Quantum Max Cut on a polyhedron of 16 triangles and 2 quadrilaterals

On 12 qubits, hᵢⱼ = (1 − SWAPᵢⱼ)/2 projects on a singlet. Bound the top eigenvalue λ of Σ hᵢⱼ over the 28 edges 1–2, 1–6, 1–8, 1–9, 2–3, 2–4, 2–5, 2–6, 3–4, 3–9, 3–10, 4–5, 4–10, 4–11, 5–6, 5–7, 5–11, 6–7, 6–8, 7–8, 7–12, 8–9, 8–12, 9–10, 9–12, 10–11, 10–12, 11–12.

Bounds are rounded outwards (lower ones down, upper ones up). Percentages come from the printed bounds, and the share of λ that the matching achieves is rounded down.

Any state's score bounds λ from below. A maximum cut, {1,3,5,8,10,12} | {2,4,6,7,9,11}, misses 1–8, 2–4, 2–6, 3–10, 4–11, 6–7, 8–12, 10–12, and scores 20/2 as a product state. Singlets on the matching 1–9, 2–5, 3–10, 4–11, 6–8, 7–12 leave 1/4 on the other edges, and score 6 + 22/4 = 11.5.

From above, a star of d edges has Σh ≤ (d+1)/2, so the positive parts of 2⟨h⟩ − 1 form a fractional matching. Its dual, yᵢ + yⱼ ≥ 1 with y = 1/2 on every vertex, gives λ ≤ (28 + 6)/2 = 17.

Squares of Hermitian operators are nonnegative, and expand by h² = h and {hᵢⱼ, hᵢₖ} = (hᵢⱼ + hᵢₖ − hⱼₖ)/2. Images are under the 8 symmetries generated by (2 9)(4 10)(5 12)(6 8), (1 3)(4 6)(7 11)(8 10) and (1 7)(2 5)(3 11)(9 12).
  (9 − 4(h₁,₂ + h₂,₃) − 3(h₂,₄ + h₂,₅ + h₂,₆))² = 81 − 30(h₁,₂ + h₂,₃) − 24(h₂,₄ + h₂,₅ + h₂,₆) − 8h₁,₃ − 6(h₁,₄ + h₁,₅ + h₁,₆ + h₃,₄ + h₃,₅ + h₃,₆) − 4.5(h₄,₅ + h₄,₆ + h₅,₆), weight 4, 4 images
  (10 − 4(h₁,₂ + h₂,₃ + h₂,₄ + h₂,₆) − 3h₂,₅)² = 100 − 34(h₁,₂ + h₂,₃ + h₂,₄ + h₂,₆) − 27h₂,₅ − 8(h₁,₃ + h₁,₄ + h₁,₆ + h₃,₄ + h₃,₆ + h₄,₆) − 6(h₁,₅ + h₃,₅ + h₄,₅ + h₅,₆), weight 1, 4 images
  (3 − 2(h₁,₂ + h₁,₆ + h₂,₆))² = 9 − 6(h₁,₂ + h₁,₆ + h₂,₆), weight 15, 8 images
  (3 − 2(h₁,₆ + h₁,₈ + h₆,₈))² = 9 − 6(h₁,₆ + h₁,₈ + h₆,₈), weight 20, 4 images
The weighted sum is ≥ 0, with constant 4×4×81 + 4×100 + 8×15×9 + 4×20×9 = 3496. Dropping non-edges, each coefficient of −h should reach 244:
  8 edges like 1–2: 4×30 + 34 + 15×6 = 244
  8 edges like 1–6: 4×6 + 8 + 15×6 + 20×6 = 242, short by 2 each
  8 edges like 2–4: 4×24 + 4×4.5 + 34 + 6 + 15×6 = 244
  2–5, 9–12: 2×4×24 + 2×27 = 246
  4–10, 6–8: 2×20×6 = 240, short by 4 each
Since h ≤ 1, λ ≤ (3496 + 24)/244 < 14.4263.

Diagonalization certifies 13.1425 ≤ λ ≤ 13.1426. Measured from the lower end, the stars are 29% off and these squares 9.8%. At level k of a hierarchy, a semidefinite program finds the best sum of squares of degree-k polynomials in Paulis or swaps:
  Pauli level 1 (15 moments): λ ≤ 17.4534, 33% off
  swap level 1 (240 moments): λ ≤ 13.5520, 3.1% off
  Pauli level 2 (240 moments, 0.1 s): λ ≤ 13.3790, 1.8% off

Uncertified ⟨h⟩ at swap level 1 (in brackets, the top eigenstate), for one edge of each symmetry class: 0.61 (0.68) on 1–2, 0.42 (0.27) on 1–6, 0.41 (0.37) on 2–4, 0.43 (0.39) on 2–5, 0.61 (0.88) on 4–10.

Total spin 6 scores 0. For each lower total spin S, the top eigenvalue, and its bound from swap level 1 with ⟨hS²⟩ = S(S+1)⟨h⟩ imposed:
  S = 5, irrep [11,1], dimension 12 − 1 = 11: x/2 ≈ 3.618, where x² − 10x + 20 = 0; bound 3.858
  S = 4, irrep [10,2], dimension 66 − 12 = 54: 6.834; bound 7.214
  S = 3, irrep [9,3], dimension 220 − 66 = 154: 9.462; bound 9.834
  S = 2, irrep [8,4], dimension 495 − 220 = 275: 11.324; bound 11.749
  S = 1, irrep [7,5], dimension 792 − 495 = 297: 12.580; bound 12.985
  S = 0, irrep [6,6], dimension 924 − 792 = 132: 13.143; bound 13.551
Only S = 0 has a bound reaching λ.

By the printed squares alone, the matching achieves 11.5/14.4263 ≥ 79.7% of λ.